Proving the ground-state spin of a linear bridge between formally t₂g³ and t₂g⁴ ions as the crystal field varies

The cluster has eight orbitals and 11 electrons, with model parameters in eV:
- ions A and B: orbitals xz, yz and xy at ε = −10.4, with xz raised by 1; U = 5, J = 0.8
- ligand L: orbitals x and y at ε = −6; U = 4, J = 1.2
Each atom has Σ εᵢnᵢ + U Σ nᵢ↑nᵢ↓, plus Kanamori's (U − 5J/2)nᵢnⱼ − 2J Sᵢ·Sⱼ + J(c†ᵢ↑c†ᵢ↓cⱼ↓cⱼ↑ + h.c.) for each pair of its orbitals. The hopping −t Σσ (c†ᵢσ cⱼσ + h.c.) has t = 0.6 for A(xz)–L(x), A(yz)–L(y), B(xz)–L(x) and B(yz)–L(y).

Let H(λ) be this Hamiltonian with λ eV added to the levels of A(yz) and B(yz). E(S) is the finite model's lowest energy with 11 electrons and total spin S. Which spin is lowest at each point of 0 ≤ λ ≤ 5?

Lower bounds are rounded down, intervals where the spin is proved are rounded inwards, and those that contain a crossing outwards. Percentages come from the printed intervals.

Values on a grid prove nothing in between, but each E is a minimum of functions linear in λ, and so is concave. It therefore lies above the chord through any two lower bounds, between their points, and below the straight line ⟨H(λ)⟩ of any one trial state, whose slope is that state's occupation of the raised orbitals. The lower bounds below come from verified Cholesky factorizations (the numbers of multiplets are 1008 for S = 1/2, 504 for S = 3/2 and 56 for S = 5/2; 3.6 s in all), and the lines from the lowest state at each point, rounded upwards.

λ | E(1/2) ≥ | line above E(1/2) | E(3/2) ≥ | line above E(3/2) | E(5/2) ≥ | line above E(5/2)
0 | −55.9307 | −55.9306 + 2.1413λ | −55.9495 | −55.9494 + 3.1574λ | −55.9903 | −55.9902 + 3.1708λ
0.2 | −55.5047 | −55.9285 + 2.1192λ | −55.4921 | −55.9145 + 2.1127λ | −55.4708 | −55.8909 + 2.1009λ
0.5 | −54.8729 | −55.9199 + 2.0942λ | −54.8620 | −55.9066 + 2.0895λ | −54.8436 | −55.8841 + 2.0812λ
1 | −53.8333 | −55.8998 + 2.0667λ | −53.8242 | −55.8879 + 2.0638λ | −53.8090 | −55.8679 + 2.059λ
2 | −51.7828 | −55.8591 + 2.0383λ | −51.7756 | −55.8495 + 2.0371λ | −51.7636 | −55.8336 + 2.0351λ
2.5 | −50.7658 | −55.8417 + 2.0304λ | −50.7591 | −55.8329 + 2.0296λ | −50.7478 | −55.8183 + 2.0283λ
2.6 | −50.5651 | −53.8493 + 1.2632λ | −50.6219 | −53.9771 + 1.2906λ | −50.5451 | −55.8155 + 2.0272λ
3 | −50.0723 | −53.6834 + 1.2038λ | −50.1185 | −53.8049 + 1.2289λ | −49.7350 | −55.8046 + 2.0233λ
3.2 | −49.9005 | −50.6132 + 0.2228λ | −49.8754 | −53.7267 + 1.2036λ | −49.3305 | −55.7996 + 2.0217λ
5 | −49.6409 | −50.1066 + 0.0932λ | −47.8398 | −53.2512 + 1.0823λ | −45.7011 | −55.763 + 2.0125λ

The lines above E(1/2) from λ = 3.2 and 5 meet at λ ≈ 3.90895, at a height of −49.7423. The nearest rival chord, under E(3/2), is at −49.0737 there and clears both ends too, so S = 1/2 on that whole interval. Between λ = 0 and 0.2, the chord under E(3/2) minus the line −55.9902 + 3.1708λ above E(5/2) goes from 0.0407 to −0.13606, which gives S = 5/2 from 0 up to 0.04. Between λ = 0.2 and 0, the chord under E(5/2) minus the line −55.9285 + 2.1192λ above E(1/2) goes from 0.03386 to −0.0618, which gives S = 1/2 from 0.2 down to 0.13. Between λ = 2.6 and 2.5, the chord under E(1/2) minus the line −53.9771 + 1.2906λ above E(3/2) goes from 0.05644 to −0.0152, which gives S = 3/2 from 2.6 down to 2.53. The points were chosen one at a time, each near the middle of a long stretch that was still open. Using every interval's chords and the lines from its two ends, they decide this much:

point added | proved | share of the range left open
0 and 5 | S = 5/2 on (0, 0.02); S = 1/2 on (3.83, 5) | 76%
2 | S = 5/2 on (0, 0.03); S = 1/2 on (1.86, 2) and (3.53, 5) | 67%
1 | S = 5/2 on (0, 0.03); S = 1/2 on (0.85, 2) and (3.53, 5) | 47%
3 | S = 5/2 on (0, 0.03); S = 1/2 on (0.85, 2.01) and (3.28, 5); S = 3/2 on (2.91, 3.04) | 39%
2.5 | S = 5/2 on (0, 0.03); S = 1/2 on (0.85, 2.5) and (3.28, 5); S = 3/2 on (2.71, 3.04) | 25%
0.5 | S = 5/2 on (0, 0.04); S = 1/2 on (0.37, 2.5) and (3.28, 5); S = 3/2 on (2.71, 3.04) | 16%
0.2 | S = 5/2 on (0, 0.04); S = 1/2 on (0.13, 2.5) and (3.28, 5); S = 3/2 on (2.71, 3.04) | 11%
3.2 | S = 5/2 on (0, 0.04); S = 1/2 on (0.13, 2.5) and (3.18, 5); S = 3/2 on (2.71, 3.12) | 7.2%
2.6 | S = 5/2 on (0, 0.04); S = 1/2 on (0.13, 2.51) and (3.18, 5); S = 3/2 on (2.53, 3.12) | 3.4%

The sextet and the doublet cross somewhere in 0.04 ≤ λ ≤ 0.13. At λ = 0 their lines' slopes are 3.1708 and 2.1413, so raising λ favours the doublet. The doublet and the quartet cross somewhere in 2.51 ≤ λ ≤ 2.53. The quartet and the doublet cross somewhere in 3.12 ≤ λ ≤ 3.18. At λ = 3.2 their lines' slopes are 1.2036 and 0.2228, so raising λ favours the doublet.